Error bounds on the π population of C2 in thiophenolate

Thiophenolate, C₆H₅S⁻, is the planar ring C(S)–CH–CH–CH–CH–CH, numbered 1 to 6 in that order, with S7 on C1. The ring atoms lie on a circle in the yz plane, with z pointing from its centre to C1 and numbers increasing from +z towards +y, and outside bonds are radial. Its bonds, and their symmetric copies, are C1–C2 = 1.43, C2–C3 = 1.39, C3–C4 = 1.40, C1–S7 = 1.74 and C–H = 1.09 Å. Ĥ is the Coulomb Hamiltonian of 8 π electrons (50 more are frozen) in 7 orbitals: π₁² π₂² π₃² π₄² of Hartree–Fock (RHF) in cc-pVDZ, and the 3 virtual π combinations closest to the STO-3G space. Its rounded integrals define a finite-basis problem, not the continuum one. Energies are in mEh, with totals counted from E(RHF) = −627.683 Eh. The Fock levels are π₁ −343, π₂ −203 (28% on C1), π₃ −184 (26% each on C3 and C5), π₄ −71 (63% on S7), π₅ 402 (26% each on C2 and C6), π₆ 406 (36% on C1) and π₇ 623 (20% on C1). Percentages are uncertified weights of orbitals on atoms and, below, of vectors in excitations i → a of the RHF determinant (only the largest are listed).

ψ is the lowest of 260 ¹A₁ states (in C₂v), and A is the π population of C2, the number of electrons in its atomic orbital, averaged over its C₂v images. Operators are projected on these states. Atomic orbitals are the valence STO-3G functions, projected on the active orbitals and Löwdin-orthogonalized. Enclose ⟨A⟩ in ψ from the means E, a and standard deviations σ, Δ of Ĥ, A in trial states φ: configuration interaction truncated by excitation rank. A sharp floor under the second level may be used. Bounds are rounded outwards. Widths are taken from the printed bounds; other table entries, intermediate steps and diagnostics use unrounded values.

As an exception, ratios quoted in the text come from the printed numbers. Bounds on sin θ and the margin after ± are rounded up, and the worst-case cos θ down.

The one-electron matrix of A has the rounded eigenvalues 0 (×5), 0.5 (×2). Filling the unrounded ones from either end with 4 pairs gives A₋ = 0 ≤ A ≤ A₊ = 2. Shell by shell, RHF gives 2×0.1494 (π₁) + 2×0.0431 (π₂) + 2×0.2418 (π₃) + 2×0.1034 (π₄) ≈ 1.075. The determinant's Δ² = 2×0.250² (π₃ → π₅) + 2×0.158² (π₁ → π₇) + 2×0.131² (π₄ → π₇) + 2×0.0847² (π₂ → π₇) + 2×0.0748² (π₁ → π₆) + 2×0.0623² (π₄ → π₆) + … ≈ 0.496², and its σ² = 221² is 13% π₁ π₃ → π₅ π₇, 13% π₃² → π₅² and 11% π₂ π₃ → π₅ π₆. The second ¹A₁ level (84% π₄ → π₆), rounded down, is β = 221. A verified Cholesky factorization of Ĥ − β plus a rank-one term proves that only ψ lies below it (this step needs the whole matrix, and is not timed below).

Write ψ = φ cos θ + χ sin θ, with χ ⊥ φ. Any admixture of levels above β adds to the spread of φ's energy, so (Temple, Eckart) tan θ ≤ σ/(β − E), which for CISD is 68.55/(221 + 58.4): at worst, sin θ = 0.2383 and cos θ = 0.9711. If B ⪰ 0 has mean b in φ, Cauchy–Schwarz gives ⟨B⟩ ≥ ⟨ψ|B|φ⟩²/b ≥ (b cos θ − Δ sin θ)²/b for a positive bracket (Weinhold). Here a = 1.060 and Δ = 0.4397. For B = A the bracket is 1.060×0.9711 − 0.4397×0.2383 = 0.925, so ⟨A⟩ ≥ 0.925²/1.060 ≈ 0.80. For B = 2 − A the bracket is 0.940×0.9711 − 0.4397×0.2383 = 0.808, so ⟨A⟩ ≤ 2 − 0.808²/0.940 ≈ 1.31. Without Δ, the bound a ± (A₊ − A₋) sin θ = 1.060 ± 0.477 is 1.9 times as wide.

The same steps for each trial state, with the milliseconds taken to find it, give:
φ | dimension | ms | E | σ | a | Δ | sin θ ≤ | lower | upper
RHF | 1 | <0.1 | 0.0 | 221 | 1.075 | 0.496 | 0.708 | 0.15 | 1.91
CISD | 51 | 0.7 | −58.4 | 68.6 | 1.060 | 0.440 | 0.239 | 0.80 | 1.31
CISDT | 134 | 1 | −59.3 | 61.4 | 1.059 | 0.439 | 0.215 | 0.83 | 1.28
CISDTQ | 222 | 5 | −61.7 | 8.29 | 1.058 | 0.433 | 0.0294 | 1.031 | 1.085
CISDTQ5 | 253 | 5 | −61.7 | 7.35 | 1.058 | 0.433 | 0.0260 | 1.034 | 1.081

Every interval contains the RHF value, 1.0754, so the direction of the correlation shift is not decided. The width at CISDTQ5 is 2.7 times 0.0174, the distance from RHF's 1.0754 to the uncertified true 1.0580.

Diagonalization (uncertified) gives E₀ = −61.76 and ⟨A⟩ = 1.0580, and locates the slack. For some of the trial states, the table compares the bound on sin θ that an exact E₀ would allow with the true value, and then shows what the error χ is made of and how much it changes ⟨A⟩:
φ | E − E₀ | Eckart's √((E − E₀)/(β − E₀)) | true sin θ | χ | unsigned cosine of χ and (A − a)φ | linear term, sin 2θ ⟨χ, Aφ⟩ | ⟨A⟩ − a
CISD | 3.4 | 0.11 | 0.053 | 60% quadruples | 0.053 | −0.0025 | −0.0025
CISDT | 2.5 | 0.095 | 0.043 | 90% quadruples | 0.019 | −0.00073 | −0.00086
CISDTQ | 0.028 | 0.011 | 0.0035 | 68% 6-fold excitations | 0.017 | −5.1×10⁻⁵ | −5.0×10⁻⁵
CISDTQ5 | 0.021 | 0.0087 | 0.0029 | 98% 6-fold excitations | 0.0027 | −6.8×10⁻⁶ | −7.7×10⁻⁶

At CISDT, the bound on sin θ is 5.0 times the truth: it allows for an error only 283 above E₀, while the root-mean-square excitation is 1420. For CISDT, (A − a)φ is 94% singles and χ mainly quadruples, and taking the two as parallel overstates the linear term 53-fold.

With CISDTQ5's sin θ ≤ 0.0260, the same quantity at some other places (* averaged over equivalent places) is bounded too:
place | range | RHF | a | Δ | lower | upper
C1 | [0, 2] | 0.879 | 0.910 | 0.625 | 0.876 | 0.943
C3* | [0, 2] | 1 | 1.013 | 0.436 | 0.989 | 1.037
C4 | [0, 2] | 1.139 | 1.114 | 0.609 | 1.081 | 1.146
S7 | [0, 2] | 1.832 | 1.835 | 0.379 | 1.813 | 1.854

This proves the order C1 < {C3, C2, C4} < S7.